Rydberg blockade on a king's graph with vacancies (29 atoms), at detuning Δ = 0.5

29 atoms sit on a square grid of spacing 1 (dots are empty):
  1  .  .  2  3  4
  5  6  7  8  9  .
 10 11 12 13 14 15
 16  .  . 17 18  .
 19 20 21 22 23 24
 25 26 27 28 29  .
A radius of 1.6 blockades 73 pairs. No such pair may be doubly excited. In units of half the Rabi frequency, H = −Σ σˣᵢ − Δk on the allowed configurations, where k counts excited atoms and Δ = 0.5. Bound the lowest energy E₀.

Bounds, including those on Hψ/ψ, ⟨k⟩ and the cliques' levels, are rounded outwards (lower ones down, upper ones up). Widths come from the printed bounds.

Keeping the blockade only inside the cliques {1,5,6}, {2,7,8}, {3,4,9}, {10,11,16}, {12,13,17}, {14,15,18}, {19,20,25,26}, {21,22,27,28}, {23,24,29} enlarges the space, which can only lower the energy. Each clique is then a superatom whose drive grows as √size, with lowest level −(0.5 + √(0.25 + 4×4))/2 > −2.266 and −(0.5 + √(0.25 + 4×3))/2 = −2, so E₀ ≥ −2×2.266 − 7×2 = −18.532.

Off-diagonal elements are ≤ 0, so E₀ ≥ min Hψ/ψ for any ψ > 0 (Barta). The N(k) configurations with k excitations leave at most F(k) atoms free to be excited. Take ψ = 0.66ᵏ. Then Hψ/ψ (last column) is lowest for an excited set that leaves the most free:
k | N | such a set | its free atoms | F | −k/0.66 − 0.5k − 0.66F ≥
0 | 1 | {} | {1…29} | 29 | −19.14
1 | 29 | {1} | {2,3,4,7…29} | 26 | −19.18
2 | 333 | {1,4} | {2,7,8,10…29} | 23 | −19.22
3 | 1957 | {1,2,4} | {10…29} | 20 | −19.25
4 | 6382 | {1,2,4,10} | {12,13,14,15,17…29} | 17 | −19.29
5 | 11,831 | {1,2,4,10,12} | {14,15,18…29} | 14 | −19.32
6 | 12,481 | {1,2,4,10,12,14} | {19…29} | 11 | −19.36
7 | 7289 | {1,2,4,10,12,14,24} | {19,20,21,22,25,26,27,28} | 8 | −19.39
8 | 2154 | {1,2,4,10,12,14,19,24} | {21,22,27,28} | 4 | −18.77
9 | 246 | {1,2,4,10,12,14,19,21,23} | {} | 0 | −18.14
So this ψ gives E₀ ≥ −19.39. From above, ψ = 0.6ᵏ weights the rows by N×0.36ᵏ ≈ 1, 10.4, 43.2, 91.3, 107, 71.5, 27.2, 5.71, 0.608, 0.0250. The unrounded weights give ⟨k⟩ ≥ 3.8118, so E₀ ≤ −(0.5 + 2/0.6)⟨k⟩ ≤ −14.61.

Now let ψ be any function of k. Barta gives E₀ ≥ −19.27 if every ratio r(k) = ψ(k+1)/ψ(k) has F(k)r(k) ≤ 19.27 − 0.5k − k/r(k−1). Rounding each down:
  r(0) = 19.27/29 → 0.664482
  r(1) = (19.27 − 0.5 − 1/0.664482)/26 → 0.664041
  r(2) = (19.27 − 1 − 2/0.664041)/23 → 0.663397
  r(3) = (19.27 − 1.5 − 3/0.663397)/20 → 0.662391
  r(4) = (19.27 − 2 − 4/0.662391)/17 → 0.660662
  r(5) = (19.27 − 2.5 − 5/0.660662)/14 → 0.657273
  r(6) = (19.27 − 3 − 6/0.657273)/11 → 0.649215
  r(7) = (19.27 − 3.5 − 7/0.649215)/8 → 0.623468
  r(8) = (19.27 − 4 − 8/0.623468)/4 → 0.609636
and finally 19.27 − 4.5 − 9/0.609636 ≈ 0.0071 ≥ 0. This is a tridiagonal eigenproblem with squared off-diagonals (k+1)F(k) = 29, 52, 69, 80, 85, 84, 77, 64, 36. Rayleigh's upper bound replaces F(k) by its mean (k+1)N(k+1)/N(k), giving 29, 2²×333/29 ≈ 45.9, 3²×1957/333 ≈ 52.9, 4²×6382/1957 ≈ 52.2, 5²×11831/6382 ≈ 46.3, 6²×12481/11831 ≈ 38.0, 7²×7289/12481 ≈ 28.6, 8²×2154/7289 ≈ 18.9, 9²×246/2154 ≈ 9.25.

Barta's and Rayleigh's bounds, each optimized separately, with parameters counted after symmetry and widths relative to the 10.9106 that driving provably gains below −4.5:
  ψ(k), from the two tridiagonal eigenvalues (9 parameters): [−19.2700, −14.6656], 42%
  a factor per excited atom (29 parameters, 0.8 s): [−18.0925, −15.3134], 25%
  × a function of k (37 parameters, 0.9 s): [−17.4422, −15.3238], 19%
  × a factor per free atom (63 parameters, 11 s): [−15.8741, −15.4015], 4.3%
  eigenvector (all 42,703 configurations, 0.2 s): [−15.4107, −15.4106]

Eigenvectors also give E₀ ≥ −14.3192 at Δ = 0.25 and −16.6186 at 0.75. By concavity in Δ, the ground state's ⟨k⟩ lies between 4(15.4106 − 14.3192) = 4.3656 and 4(16.6186 − 15.4106) = 4.832.